The order of the low levels of Li₃⁷⁺ (isosceles triangle with apex angle 45°, R = 0.8 bohr)

Two electrons move in the continuum around fixed nuclei: Li(1) and Li(3) are each a distance R from Li(2), at an angle of 45°, where R = 0.8. In atomic units Ĥ = h₁ + h₂ + 1/r₁₂, with h = −∇²/2 − 3/r_Li(1) − 3/r_Li(2) − 3/r_Li(3). Energies omit the nuclear repulsion, 9/0.6123 + 2·9/0.8 ≈ 37.199. The point group is C2v, with Li(1) at (0, 0.31, −0.25), Li(2) at (0, 0, 0.49) and Li(3) at (0, −0.31, −0.25). Levels are numbered 1¹A₁, 2¹A₁, … in each sector. How much of their order can be proved?

Bounds are rounded outwards (lower ones down, upper ones up). Gaps come from the printed numbers.

The states of h below −3.4 are counted by the eigenvalues above 1 of its Birman–Schwinger kernel. Expanding that in 1518 Sturmians, with a bound on the rest, shows that eigenvalue number 14 is at most 0.941, so there are only 13: 6×a₁ + 3×b₂ + 3×b₁ + a₂. Gaussian orbitals |i⟩ approximate those, and 4×a₁ + 2×b₂ + 2×b₁ + a₂ more allow for correlation. Bounds on their residuals prove h ≥ Σ eᵢ|i⟩⟨i| − 3.4(1 − P), where P projects on all 22. These are the main ones used below, with their radius about the centre of charge, their mean inverse distance from each kind of centre (which shows where they sit) and their e:

orbital | √⟨r²⟩ | ⟨1/r_Li(1)⟩ | ⟨1/r_Li(2)⟩ | e
1a₁ | 0.509 | 2.48 | 1.79 | −14.659
2a₁ | 0.687 | 1.58 | 2.92 | −10.273
1b₂ | 0.694 | 2.30 | 1.22 | −9.363
1b₁ | 0.877 | 1.32 | 1.21 | −7.120
3a₁ | 1.2 | 1.11 | 0.93 | −5.773
4a₁ | 1.2 | 1.08 | 1.17 | −4.913
2b₂ | 1.2 | 1.08 | 1.14 | −4.890

Without repulsion a configuration has its bare energy, the sum of its e. A state with an electron outside P is only known to lie above −14.659 − 3.4 = −18.059, a ceiling on every bound from these orbitals. Bazley's projection restores part of the repulsion: by Cauchy–Schwarz, 1/r₁₂ is at least the operator that is (Q r₁₂ Q)⁻¹ on a set Q of configurations and 0 elsewhere, so that replacement lowers every level. Here Q holds all 484 products, and the true Ĥ in the same space gives upper bounds (15 s). Each gap is relative to the level's distance below the one-electron ion at −14.657.

level | leading configuration (uncertified) | its bare energy | lower | upper | gap
1¹A₁ | (1a₁)² 99% | −14.659 − 14.659 = −29.318 | −27.514 | −27.404 | 0.86%
1³A₁ | 1a₁ 2a₁ over 99% | −14.659 − 10.273 = −24.932 | −23.750 | −23.728 | 0.24%
2¹A₁ | 1a₁ 2a₁ 98% | −14.659 − 10.273 = −24.932 | −23.227 | −23.095 | 1.6%
1³B₂ | 1a₁ 1b₂ over 99% | −14.659 − 9.363 = −24.022 | −22.780 | −22.752 | 0.35%
1¹B₂ | 1a₁ 1b₂ 98% | −14.659 − 9.363 = −24.022 | −22.235 | −22.087 | 2.0%
1³B₁ | 1a₁ 1b₁ 99% | −14.659 − 7.120 = −21.779 | −20.666 | −20.641 | 0.42%
1¹B₁ | 1a₁ 1b₁ 98% | −14.659 − 7.120 = −21.779 | −20.463 | −20.389 | 1.3%
2³A₁ | 1a₁ 3a₁ 99% | −14.659 − 5.773 = −20.432 | −19.544 | −19.520 | 0.49%
3¹A₁ | 1a₁ 3a₁ 97% | −14.659 − 5.773 = −20.432 | −19.423 | −19.346 | 1.6%
4¹A₁ | (2a₁)² 75% | −10.273 − 10.273 = −20.546 | −19.055 | −18.955 | 2.3%
2¹B₂ | 1a₁ 2b₂ 68% | −14.659 − 4.890 = −19.549 | −18.732 | −18.701 | 0.77%
2³B₂ | 1a₁ 2b₂ 98% | −14.659 − 4.890 = −19.549 | −18.662 | −18.608 | 1.4%
3³A₁ | 1a₁ 4a₁ 98% | −14.659 − 4.913 = −19.572 | −18.655 | −18.595 | 1.5%
5¹A₁ | 1a₁ 4a₁ 71% | −14.659 − 4.913 = −19.572 | −18.554 | −18.405 | 4.0%
3³B₂ | 2a₁ 1b₂ 98% | −10.273 − 9.363 = −19.636 | −18.492 | −18.465 | 0.71%

The same calculation puts every other level at −18.246 or above, so exactly 8·1 + 7·3 = 29 states lie lower, counting each level's spin and spatial degeneracy. The proved order is 1¹A₁ < 1³A₁ < 2¹A₁ < 1³B₂ < 1¹B₂ < 1³B₁ < 1¹B₁ < 2³A₁ < 3¹A₁ < 4¹A₁ < 2¹B₂ < {2³B₂, 3³A₁} < {5¹A₁, 3³B₂}, with overlapping enclosures in braces. Repulsion puts 3¹A₁ below 4¹A₁, although 1a₁ 3a₁ starts 0.114 above (2a₁)².

Separate Temple–Lehmann bounds with correlated Gaussians narrow 1¹A₁ to [−27.4107818, −27.4107489], 1³A₁ to [−23.7292082, −23.7291505] and 1³B₂ to [−22.7544097, −22.7543255].

Where one configuration makes up at least half of both a triplet and a singlet of the same symmetry, the best of these enclosures test Hund's rule. The means are those of the pure configuration in each spin:

configuration | levels | ⟨r₁₂⟩ | ⟨1/r₁₂⟩ | singlet − triplet | lower level
1a₁ 2a₁ | 1³A₁, 2¹A₁ | 0.930, 0.691 | 1.22, 1.93 | [0.5021505, 0.6342082] | triplet
1a₁ 1b₂ | 1³B₂, 1¹B₂ | 0.892, 0.657 | 1.29, 2.06 | [0.5193255, 0.6674097] | triplet
1a₁ 1b₁ | 1³B₁, 1¹B₁ | 0.999, 0.876 | 1.16, 1.47 | [0.178, 0.277] | triplet
1a₁ 3a₁ | 2³A₁, 3¹A₁ | 1.25, 1.21 | 0.934, 1.14 | [0.097, 0.198] | triplet
1a₁ 2b₂ | 2³B₂, 2¹B₂ | 1.24, 1.22 | 0.962, 1.07 | [−0.124, −0.039] | singlet
1a₁ 4a₁ | 3³A₁, 5¹A₁ | 1.19, 1.17 | 0.996, 1.10 | [0.041, 0.250] | triplet